Rydberg blockade on a triangulated polyhedron with 16 vertices, at detuning Δ = 0

Among 16 atoms, the blockaded pairs are the path 1–2–…–16, 1–3, 1–4, 1–5, 2–5, 2–7, 2–8, 3–8, 3–9, 3–10, 4–10, 4–11, 5–7, 5–11, 6–11, 6–13, 7–13, 7–15, 8–15, 8–16, 9–16, 10–12, 10–16, 11–13, 12–14, 12–16, 13–15, 14–16. No such pair may be doubly excited. In units of half the Rabi frequency, H = −Σ σˣᵢ − Δk on the allowed configurations, where k counts excited atoms and Δ = 0. Bound the lowest energy E₀.

Bounds, including those on Hψ/ψ, ⟨k⟩ and the cliques' levels, are rounded outwards (lower ones down, upper ones up). Widths come from the printed bounds.

Keeping the blockade only inside the cliques {1,4,5}, {2,7,8}, {3,9,10}, {6,11,13}, {12}, {14,15,16} enlarges the space, which can only lower the energy. Each clique is then a superatom whose drive grows as √size, with lowest level −√3 > −1.733 and −√1 = −1, so E₀ ≥ −5×1.733 − 1 = −9.665.

Off-diagonal elements are ≤ 0, so E₀ ≥ min Hψ/ψ for any ψ > 0 (Barta). The N(k) configurations with k excitations leave at most F(k) atoms free to be excited. Take ψ = 0.61ᵏ. Then Hψ/ψ (last column) is lowest for an excited set that leaves the most free:
k | N | such a set | its free atoms | F | −k/0.61 − 0.61F ≥
0 | 1 | {} | {1…16} | 16 | −9.76
1 | 16 | {1} | {6…16} | 11 | −8.35
2 | 78 | {1,6} | {8,9,10,12,14,15,16} | 7 | −7.55
3 | 128 | {2,4,6} | {9,12,14,15,16} | 5 | −7.97
4 | 61 | {2,4,6,9} | {12,14,15} | 3 | −8.39
5 | 10 | {2,4,6,9,12} | {15} | 1 | −8.81
6 | 1 | {2,4,6,9,12,15} | {} | 0 | −9.84
So this ψ gives E₀ ≥ −9.84. From above, ψ = 0.5ᵏ weights the rows by N×0.25ᵏ ≈ 1, 4, 4.88, 2, 0.238, 0.00977, 0.000244. The unrounded weights give ⟨k⟩ ≥ 1.711, so E₀ ≤ −(2/0.5)⟨k⟩ ≤ −6.84.

Now let ψ be any function of k. Barta gives E₀ ≥ −8.06 if every ratio r(k) = ψ(k+1)/ψ(k) has F(k)r(k) ≤ 8.06 − k/r(k−1). Rounding each down:
  r(0) = 8.06/16 → 0.50375
  r(1) = (8.06 − 1/0.50375)/11 → 0.55226
  r(2) = (8.06 − 2/0.55226)/7 → 0.63407
  r(3) = (8.06 − 3/0.63407)/5 → 0.66573
  r(4) = (8.06 − 4/0.66573)/3 → 0.68385
  r(5) = (8.06 − 5/0.68385)/1 → 0.74845
and finally 8.06 − 6/0.74845 ≈ 0.043 ≥ 0. This is a tridiagonal eigenproblem with squared off-diagonals (k+1)F(k) = 16, 22, 21, 20, 15, 6. Rayleigh's upper bound replaces F(k) by its mean (k+1)N(k+1)/N(k), giving 16, 2²×78/16 ≈ 19.5, 3²×128/78 ≈ 14.8, 4²×61/128 ≈ 7.63, 5²×10/61 ≈ 4.10, 6²×1/10 ≈ 3.60.

Or each excited atom brings its own factor:
atoms | neighbours | factor | true occupation ≈
1, 14 | 1: {2,3,4,5} | 0.63 | 0.14
6, 9 | 6: {5,7,11,13} | 0.77 | 0.25
2, 4, 12, 15 | 2: {1,3,5,7,8} | 0.63 | 0.18
3, 5, 13, 16 | 3: {1,2,4,8,9,10} | 0.45 | 0.04
7, 8, 10, 11 | 7: {2,5,6,8,13,15} | 0.45 | 0.06
Of the 295 configurations, none is worse than the first of these three:
  {2,4,6,9,12,15} excited, none free: −4/0.63 − 2/0.77 ≥ −8.947
  none excited, all free: −6×0.63 − 8×0.45 − 2×0.77 ≥ −8.920
  {1,6,8,10,14} excited, none free: −2/0.63 − 1/0.77 − 2/0.45 ≥ −8.918
So E₀ ≥ −8.947, against −9.84 with one factor.

Barta's and Rayleigh's bounds, each optimized separately, with parameters counted after symmetry and widths relative to the 7.0394 that driving provably gains:
  ψ(k), from the two tridiagonal eigenvalues (6 parameters): [−8.0599, −6.8843], 17%
  a factor per excited atom (5 parameters): [−8.9217, −6.9893], 27%
  × a function of k (10 parameters): [−7.6620, −7.0093], 9.3%
  × a factor per free atom (15 parameters): [−7.1993, −7.0349], 2.3%
  × second-neighbour pair factors (24 parameters): [−7.1099, −7.0381], 1.0%
  eigenvector (all 295 configurations): [−7.0395, −7.0394]

Eigenvectors also give E₀ ≥ −6.5908 at Δ = −0.25 and −7.5558 at 0.25. By concavity in Δ, the ground state's ⟨k⟩ lies between 4(7.0394 − 6.5908) = 1.7944 and 4(7.5558 − 7.0394) = 2.0656.